4-state Potts chain, with J₁, J₂, J₃ and h

Each site of an infinite chain has a colour s, which is a, b, c or d. The energy is the sum over i of w = J₁δ(sᵢ₋₁, sᵢ) + J₂δ(sᵢ₋₂, sᵢ) + J₃δ(sᵢ₋₃, sᵢ) − hδ(sᵢ, a). Bound the least energy per site, E₀, over all sequences, for (J₁, J₂, J₃, h) = (−2, 5, −1, 1), (−1, 6, 5, 7), (−3, 2, 1, 1) and (1, 2, 2, 5).

The colours other than a are equivalent, so after each step they are renamed in order of first appearance in the state. A sequence is a walk v → v′ on 15 states, the last three symbols, and w(x) is the cost of appending x. For any function u, u(v′) − u(v) telescopes, so E₀ ≥ min [w + u(v′) − u(v)] over all steps. Any cycle's mean cost is an upper bound, and the best u reaches the minimum mean cycle.

For (−2, 5, −1, 1), no step is cheaper than appending a to aba, so E₀ ≥ −2 − 1 − 1 = −4. Let fₖ(v) = min [w + fₖ₋₁(v′)], with f₀ = 0, be the least cost of k steps from v.

v | w(a) | w(b) | w(c) | w(d) | f₁ | f₂ | f₃ | f₄
aaa | 1 | 0 | 0 | 0 | 0 | −2 | −4 | −7
aab | 3 | −2 | 0 | 0 | −2 | −4 | −7 | −8
aba | −4 | 5 | 0 | 0 | −4 | −5 | −7 | −9
abb | −2 | 3 | 0 | 0 | −2 | −5 | −6 | −8
abc | −2 | 5 | −2 | 0 | −2 | −5 | −6 | −8
baa | 2 | −1 | 0 | 0 | −1 | −3 | −5 | −8
bab | 4 | −3 | 0 | 0 | −3 | −5 | −8 | −9
bac | 4 | −1 | −2 | 0 | −2 | −4 | −7 | −8
bba | −3 | 4 | 0 | 0 | −3 | −4 | −6 | −8
bbb | −1 | 2 | 0 | 0 | −1 | −4 | −5 | −7
bbc | −1 | 4 | −2 | 0 | −2 | −4 | −6 | −7
bca | −3 | −1 | 5 | 0 | −3 | −4 | −6 | −8
bcb | −1 | −3 | 5 | 0 | −3 | −4 | −7 | −8
bcc | −1 | −1 | 3 | 0 | −1 | −4 | −5 | −7
bcd | −1 | −1 | 5 | −2 | −2 | −4 | −6 | −7

Cutting the walk into free pieces of k steps gives E₀ ≥ min fₖ/k = −4, −5/2, −8/3, −9/4. Karp's algorithm finds the cycle (aabb), which gives E₀ ≤ −2, leaving gaps of 29%, 7.1%, 9.5%, 3.6%. Gaps are relative to the full range of the energy per site, from the minimum to the maximum mean cycle, 7. Take u = min [fₖ + 2k] over k = 0 to 4. Then no excess Δ = w + u(v′) − u(v) + 2 is negative:

v | u | Δ(a) | Δ(b) | Δ(c) | Δ(d)
aaa | 0 | 3 | 1 | 1 | 1
aab | −1 | 4 | 0 | 2 | 2
aba | −2 | 0 | 7 | 3 | 3
abb | −1 | 0 | 6 | 3 | 3
abc | −1 | 0 | 7 | 1 | 3
baa | 0 | 4 | 0 | 1 | 1
bab | −2 | 6 | 0 | 3 | 3
bac | −1 | 5 | 1 | 0 | 2
bba | −1 | 0 | 5 | 2 | 2
bbb | 0 | 0 | 4 | 2 | 2
bbc | 0 | 0 | 5 | 0 | 2
bca | −1 | 0 | 1 | 6 | 2
bcb | −1 | 1 | 0 | 7 | 3
bcc | 0 | 0 | 1 | 5 | 2
bcd | 0 | 0 | 1 | 6 | 0

Δ vanishes along abb → bba → baa → aab → abb, which repeats (aabb), so E₀ = (J₁ + J₃ − h)/2 = −2. No other cycle ties. Now vary J₃ alone. As E₀ is concave, certificates at the crossings and limits (not shown) prove the whole table.

a ground state | E₀ | range
(abc) | (3J₃ − 1)/3 | J₃ ≤ −7/3
(aabb) | (J₃ − 3)/2 | −7/3 ≤ J₃ ≤ 0
(aabbaacc) | (J₃ − 6)/4 | 0 ≤ J₃ ≤ 2/3
(aabbcc) | −4/3 | J₃ ≥ 2/3

For (−1, 6, 5, 7), no step is cheaper than appending a to bba, so E₀ ≥ −1 − 7 = −8.

v | w(a) | w(b) | w(c) | w(d) | f₁ | f₂ | f₃ | f₄
aaa | 3 | 0 | 0 | 0 | 0 | −1 | −3 | −11
aab | 4 | −1 | 0 | 0 | −1 | −3 | −11 | −16
aba | −3 | 6 | 0 | 0 | −3 | −5 | −5 | −11
abb | −2 | 5 | 0 | 0 | −2 | −10 | −15 | −17
abc | −2 | 6 | −1 | 0 | −2 | −10 | −16 | −18
baa | −2 | 5 | 0 | 0 | −2 | −2 | −3 | −11
bab | −1 | 4 | 0 | 0 | −1 | −4 | −10 | −16
bac | −1 | 5 | −1 | 0 | −1 | −4 | −11 | −16
bba | −8 | 11 | 0 | 0 | −8 | −10 | −10 | −11
bbb | −7 | 10 | 0 | 0 | −7 | −15 | −17 | −17
bbc | −7 | 11 | −1 | 0 | −7 | −15 | −17 | −18
bca | −8 | 5 | 6 | 0 | −8 | −10 | −10 | −11
bcb | −7 | 4 | 6 | 0 | −7 | −15 | −17 | −17
bcc | −7 | 5 | 5 | 0 | −7 | −15 | −17 | −17
bcd | −7 | 5 | 6 | −1 | −7 | −15 | −17 | −18

So E₀ ≥ min fₖ/k = −8, −15/2, −17/3, −9/2. Karp's algorithm finds the cycle (aabbc), which gives E₀ ≤ −16/5, leaving gaps of 36%, 33%, 19%, 9.8%. Gaps are relative to the full range, 66/5. Take u = min [fₖ + (16/5)k] over k = 0 to 4. Then no excess Δ = w + u(v′) − u(v) + 16/5 is negative:

v | u | Δ(a) | Δ(b) | Δ(c) | Δ(d)
aaa | 0 | 31/5 | 0 | 0 | 0
aab | −16/5 | 52/5 | 0 | 0 | 0
aba | 0 | 1/5 | 6 | 0 | 0
abb | −27/5 | 9/5 | 5 | 0 | 0
abc | −32/5 | 14/5 | 7 | 0 | 1
baa | 0 | 6/5 | 5 | 0 | 0
bab | −16/5 | 27/5 | 5 | 0 | 0
bac | −16/5 | 27/5 | 5 | 0 | 0
bba | −24/5 | 0 | 79/5 | 24/5 | 24/5
bbb | −43/5 | 0 | 66/5 | 16/5 | 16/5
bbc | −43/5 | 0 | 71/5 | 11/5 | 16/5
bca | −24/5 | 0 | 49/5 | 54/5 | 24/5
bcb | −43/5 | 0 | 36/5 | 46/5 | 16/5
bcc | −43/5 | 0 | 41/5 | 41/5 | 16/5
bcd | −43/5 | 0 | 41/5 | 46/5 | 11/5

Δ vanishes along bbc → bca → baa → aab → abb → bbc, which repeats (aabbc), so E₀ = (2J₁ − 2h)/5 = −16/5. Other cycles, such as (aabcc), have no excess either. In all, 12 steps on 8 states lie on such cycles. The largest eigenvalue of their adjacency matrix is the root 1.5157 of x⁵ − 8, whose logarithm, 0.416, is the residual entropy per site. Now vary h alone.

a ground state | E₀ | range
(bbccdd) | −1/2 | h ≤ 0
(aabbcc) | (−3 − 2h)/6 | 0 ≤ h ≤ 3/2
(aabbc) | (−2 − 2h)/5 | 3/2 ≤ h ≤ 9
(aaabbc) | (1 − h)/2 | 9 ≤ h ≤ 11
(aaabb) | (8 − 3h)/5 | 11 ≤ h ≤ 21
(a) | 10 − h | h ≥ 21

For (−3, 2, 1, 1), no step is cheaper than appending a to bba, so E₀ ≥ −3 − 1 = −4.

v | w(a) | w(b) | w(c) | w(d) | f₁ | f₂ | f₃ | f₄ | f₅ | f₆
aaa | −1 | 0 | 0 | 0 | −1 | −3 | −4 | −7 | −9 | −11
aab | 2 | −3 | 0 | 0 | −3 | −4 | −7 | −9 | −11 | −13
aba | −3 | 2 | 0 | 0 | −3 | −5 | −6 | −8 | −10 | −12
abb | 0 | −1 | 0 | 0 | −1 | −4 | −6 | −8 | −10 | −11
abc | 0 | 2 | −3 | 0 | −3 | −4 | −8 | −10 | −11 | −13
baa | −2 | 1 | 0 | 0 | −2 | −3 | −5 | −7 | −9 | −11
bab | 1 | −2 | 0 | 0 | −2 | −3 | −6 | −8 | −10 | −12
bac | 1 | 1 | −3 | 0 | −3 | −4 | −7 | −9 | −11 | −13
bba | −4 | 3 | 0 | 0 | −4 | −6 | −7 | −9 | −11 | −13
bbb | −1 | 0 | 0 | 0 | −1 | −5 | −7 | −8 | −10 | −12
bbc | −1 | 3 | −3 | 0 | −3 | −5 | −8 | −10 | −11 | −13
bca | −4 | 1 | 2 | 0 | −4 | −6 | −7 | −9 | −11 | −13
bcb | −1 | −2 | 2 | 0 | −2 | −5 | −7 | −9 | −10 | −12
bcc | −1 | 1 | −1 | 0 | −1 | −5 | −7 | −8 | −10 | −12
bcd | −1 | 1 | 2 | −3 | −3 | −5 | −8 | −10 | −11 | −13

So E₀ ≥ min fₖ/k = −4, −3, −8/3, −5/2, −11/5, −13/6. Karp's algorithm finds the cycle (aaabbcc), which gives E₀ ≤ −13/7, leaving gaps of 56%, 30%, 21%, 17%, 8.9%, 8.0%. Gaps are relative to the full range, 27/7. Take u = min [fₖ + (13/7)k] over k = 0 to 6. Then no excess Δ = w + u(v′) − u(v) + 13/7 is negative:

v | u | Δ(a) | Δ(b) | Δ(c) | Δ(d)
aaa | 0 | 6/7 | 0 | 0 | 0
aab | −13/7 | 31/7 | 0 | 8/7 | 8/7
aba | −9/7 | 0 | 30/7 | 9/7 | 9/7
abb | −5/7 | 2/7 | 1/7 | 0 | 0
abc | −18/7 | 15/7 | 34/7 | 0 | 13/7
baa | −1/7 | 0 | 8/7 | 1/7 | 1/7
bab | −6/7 | 17/7 | 0 | 1/7 | 1/7
bac | −13/7 | 24/7 | 15/7 | 0 | 8/7
bba | −16/7 | 0 | 44/7 | 16/7 | 16/7
bbb | −10/7 | 0 | 13/7 | 5/7 | 5/7
bbc | −18/7 | 8/7 | 41/7 | 0 | 13/7
bca | −16/7 | 0 | 23/7 | 37/7 | 16/7
bcb | −11/7 | 1/7 | 0 | 27/7 | 6/7
bcc | −10/7 | 0 | 12/7 | 6/7 | 5/7
bcd | −18/7 | 8/7 | 20/7 | 34/7 | 0

Δ vanishes along bcc → bba → baa → aaa → aab → abb → bbc → bcc, which repeats (aaabbcc), so E₀ = (4J₁ + J₂ − 3h)/7 = −13/7. In all, 10 steps on 7 states lie on such cycles. The largest eigenvalue of their adjacency matrix is the root 1.2917 of x⁷ − 6, whose logarithm, 0.256, is the residual entropy per site. Now vary h alone.

a ground state | E₀ | range
(bbccdd) | −3/2 | h ≤ 0
(aabbcc) | (−9 − 2h)/6 | 0 ≤ h ≤ 3/4
(aaabbcc) | (−10 − 3h)/7 | 3/4 ≤ h ≤ 4/3
(aaabb) | (−6 − 3h)/5 | 4/3 ≤ h ≤ 3
(a) | −h | h ≥ 3

For (1, 2, 2, 5), no step is cheaper than appending a to bbb, so E₀ ≥ −5.

v | w(a) | w(b) | w(c) | w(d) | f₁ | f₂ | f₃ | f₄ | f₅
aaa | 0 | 0 | 0 | 0 | 0 | −1 | −3 | −7 | −9
aab | −1 | 1 | 0 | 0 | −1 | −3 | −7 | −9 | −11
aba | −2 | 2 | 0 | 0 | −2 | −4 | −5 | −7 | −9
abb | −3 | 3 | 0 | 0 | −3 | −7 | −9 | −11 | −11
abc | −3 | 2 | 1 | 0 | −3 | −7 | −9 | −11 | −11
baa | −2 | 2 | 0 | 0 | −2 | −2 | −3 | −7 | −9
bab | −3 | 3 | 0 | 0 | −3 | −5 | −7 | −9 | −11
bac | −3 | 2 | 1 | 0 | −3 | −5 | −7 | −9 | −11
bba | −4 | 4 | 0 | 0 | −4 | −6 | −6 | −7 | −11
bbb | −5 | 5 | 0 | 0 | −5 | −9 | −11 | −11 | −12
bbc | −5 | 4 | 1 | 0 | −5 | −9 | −11 | −11 | −12
bca | −4 | 2 | 2 | 0 | −4 | −6 | −6 | −7 | −11
bcb | −5 | 3 | 2 | 0 | −5 | −9 | −11 | −11 | −12
bcc | −5 | 2 | 3 | 0 | −5 | −9 | −11 | −11 | −12
bcd | −5 | 2 | 2 | 1 | −5 | −9 | −11 | −11 | −12

So E₀ ≥ min fₖ/k = −5, −9/2, −11/3, −11/4, −12/5. Karp's algorithm finds the cycle (aaabcd), which gives E₀ ≤ −11/6, leaving gaps of 46%, 39%, 27%, 13%, 8.3%. Gaps are relative to the full range, 41/6. Take u = min [fₖ + (11/6)k] over k = 0 to 5. Then no excess Δ = w + u(v′) − u(v) + 11/6 is negative:

v | u | Δ(a) | Δ(b) | Δ(c) | Δ(d)
aaa | 0 | 11/6 | 0 | 0 | 0
aab | −11/6 | 7/3 | 1 | 0 | 0
aba | −1/3 | 0 | 7/3 | 1/3 | 1/3
abb | −11/3 | 1/6 | 3 | 0 | 0
abc | −11/3 | 1/6 | 2 | 1 | 0
baa | −1/6 | 0 | 13/6 | 1/6 | 1/6
bab | −11/6 | 1/3 | 3 | 0 | 0
bac | −11/6 | 1/3 | 2 | 1 | 0
bba | −7/3 | 0 | 19/3 | 7/3 | 7/3
bbb | −11/2 | 0 | 41/6 | 11/6 | 11/6
bbc | −11/2 | 0 | 35/6 | 17/6 | 11/6
bca | −7/3 | 0 | 13/3 | 13/3 | 7/3
bcb | −11/2 | 0 | 29/6 | 23/6 | 11/6
bcc | −11/2 | 0 | 23/6 | 29/6 | 11/6
bcd | −11/2 | 0 | 23/6 | 23/6 | 17/6

Δ vanishes along bcd → bca → baa → aaa → aab → abc → bcd, which repeats (aaabcd), so E₀ = (2J₁ + J₂ − 3h)/6 = −11/6. In all, 9 steps on 6 states lie on such cycles. The largest eigenvalue of their adjacency matrix is the root 1.3480 of x⁶ − 6, whose logarithm, 0.299, is the residual entropy per site. Now vary h alone.

a ground state | E₀ | range
(bbcddbccd) | 1/3 | h ≤ −4/3
(abcd) | −h/4 | −4/3 ≤ h ≤ 4/3
(aabcd) | (1 − 2h)/5 | 4/3 ≤ h ≤ 14/3
(aaabcd) | (4 − 3h)/6 | 14/3 ≤ h ≤ 16/3
(aaabc) | (6 − 3h)/5 | 16/3 ≤ h ≤ 26/3
(aaab) | (10 − 3h)/4 | 26/3 ≤ h ≤ 10
(a) | 5 − h | h ≥ 10